Temple's bound with a proved gap for a 12-site piece of the triangular lattice in the Hubbard model

The sites, with one orbital each, lie on a triangular grid:

 1   2
   3   4   5
     6   7   8   9
      10      11  12

The 20 nearest-neighbour bonds are 1–2–3–4–5, 6–7–8–9, 11–12, 1–3, 2–4, 3–6, 4–6, 4–7, 5–7, 5–8, 6–10, 7–10, 8–11, 9–11 and 9–12. The Hamiltonian is H = −Σ tᵢⱼhᵢⱼ + U Σ nᵢ↑nᵢ↓, where hᵢⱼ = Σσ (c†ᵢσ cⱼσ + h.c.) hops along a bond. The hopping tᵢⱼ is −0.3 on 4–6, and −1 on the other bonds, with U = 3.

With four electrons and total spin 0, this finite lattice model has 1,716 multiplets, with energies E₀ ≤ E₁ ≤ …. We bound E₀ from both sides, using only products of the Hamiltonian with vectors.

Bounds are rounded outwards: lower ones (including Temple's ρ) down, and upper ones (the mean energies) up. Differences and percentages come from the printed numbers.

Temple's inequality says that a state with mean energy m and variance σ² gives E₀ ≥ m − σ²/(ρ − m), provided that m < ρ ≤ E₁. It follows from ⟨(H − E₀)(H − ρ)⟩ ≥ 0. A Ritz value for E₁ is an upper bound, so it can't serve as ρ. But the repulsion is positive, so no level Eⱼ falls as U grows, and at U = 0 all are known. The one-electron levels are −2.2950, −1.7149, −1.4938, −1.3647, −1, −0.7686, −0.4719, 0.0067, 1.0547, 1.8818, 2.6339 and 3.5318. Listing their occupations from the lowest up, the free singlets begin:

level | occupations | energy
E₀ | 22 | −8.0198
E₁ | 211 | −7.7987
E₂ | 2101 | −7.6696
E₃ | 202 | −7.5776
E₄ | 2011 | −7.4485
E₅ | 2002 | −7.3194
E₆ | 21001 | −7.3049
E₇ | 121 | −7.2186
E₈ | 1201 | −7.0895
E₉ | 20101 | −7.0838
E₁₀ | 210001 | −7.0735
E₁₁ | 112 | −6.9975

The free E₁ gives ρ = −7.799, but at U = 3 the best trial state has m = −7.218899, which is above it. So start from E₁₁ ≥ −6.998 and raise U in steps, with the start and the steps planned from the numerical low spectrum up to the final U. Eⱼ ≥ x means that at most j levels lie below x, so finding i of them in a window under x leaves at most j − i below the window, there and at all larger U. Residuals verify each value to 10⁻⁴ (0.09 s in all, without the planning).

U | known | eigenvalues found below that | conclusion
0.15 | E₁₁ ≥ −6.998 | −7.0161, −7.0198, −7.0312 | E₈ ≥ −7.032
0.4 | E₈ ≥ −7.032 | −7.0485, −7.0951 | E₆ ≥ −7.096
0.7 | E₆ ≥ −7.096 | −7.1008 | E₅ ≥ −7.101
1.2 | E₅ ≥ −7.101 | −7.1105, −7.1437 | E₃ ≥ −7.144
1.75 | E₃ ≥ −7.144 | −7.1484 | E₂ ≥ −7.149
2.5 | E₂ ≥ −7.149 | −7.1616 | E₁ ≥ −7.162

So ρ = −7.162 is valid at U = 3, whereas such a chain from E₇ or E₈ is estimated to end near −7.37 or −7.32. The trial states are Lanczos vectors grown from the free ground singlet, which has Σ⟨nᵢ↑nᵢ↓⟩ = 0.0071 + 0.0024 + 0.1360 + 0.0464 + 0.0113 + 0.0837 + 0.0483 + 0.1099 + 2×0.0080 + 0.0031 + 0.0103 = 0.4745, and so m ≈ −8.0198 + 3×0.4745. The tridiagonal matrix begins with −6.60, 0.09, 1.57, 4.91, 4.07 on its diagonal and 1.74, 3.39, 5.19, 5.77 beside it. Lehmann's bound is Temple's for the vector of the same Krylov space that makes it highest. Widths are shares of the 0.623 that m gains in all.

Lanczos steps | m ≥ E₀ | σ² | ρ − m | Temple | width | Lehmann | width
0 | −6.596 | 3.04 | −0.566 | no bound | – | no bound | –
1 | −7.023 | 0.652 | −0.139 | no bound | – | no bound | –
2 | −7.113 | 0.328 | −0.049 | no bound | – | no bound | –
3 | −7.151 | 0.150 | −0.011 | no bound | – | no bound | –
4 | −7.17223 | 0.0739 | 0.01023 | −14.4 | 1160% | −12.7 | 887%
6 | −7.192 | 0.0429 | 0.030 | −8.63 | 231% | −7.80 | 98%
8 | −7.206 | 0.0299 | 0.044 | −7.89 | 110% | −7.42 | 34%
10 | −7.2142 | 0.0127 | 0.0522 | −7.46 | 39% | −7.294 | 13%
12 | −7.217 | 0.00334 | 0.055 | −7.278 | 9.8% | −7.243 | 4.2%
15 | −7.2180 | 0.000874 | 0.0560 | −7.234 | 2.6% | −7.2237 | 0.91%
20 | −7.2186 | 0.000369 | 0.0566 | −7.2252 | 1.1% | −7.2198 | 0.19%
25 | −7.21883 | 0.000093 | 0.05683 | −7.2205 | 0.27% | −7.21915 | 0.051%
30 | −7.218884 | 0.0000311 | 0.056884 | −7.21944 | 0.089% | −7.218974 | 0.014%
40 | −7.218899 | 0.00000041 | 0.056899 | −7.218907 | 0.0013% | −7.218902 | 0.00048%

Taking E₀ ≈ −7.218899, after 10 steps the upper bound is off by 0.0047 and Temple's by 0.24. The inequality allows the admixed states to sit at ρ, 0.0569 above E₀, while their typical excitation energy σ²/(m − E₀) is 0.0127/0.0047 ≈ 2.7. The numerical E₁ ≈ −7.098 in place of ρ would narrow Temple's last bracket by a factor of 2.12. Temple's last bound is −7.218907, and Lehmann's best gives −7.218902 ≤ E₀ ≤ −7.218899. This singlet is nondegenerate, with the next at least 0.056899 higher.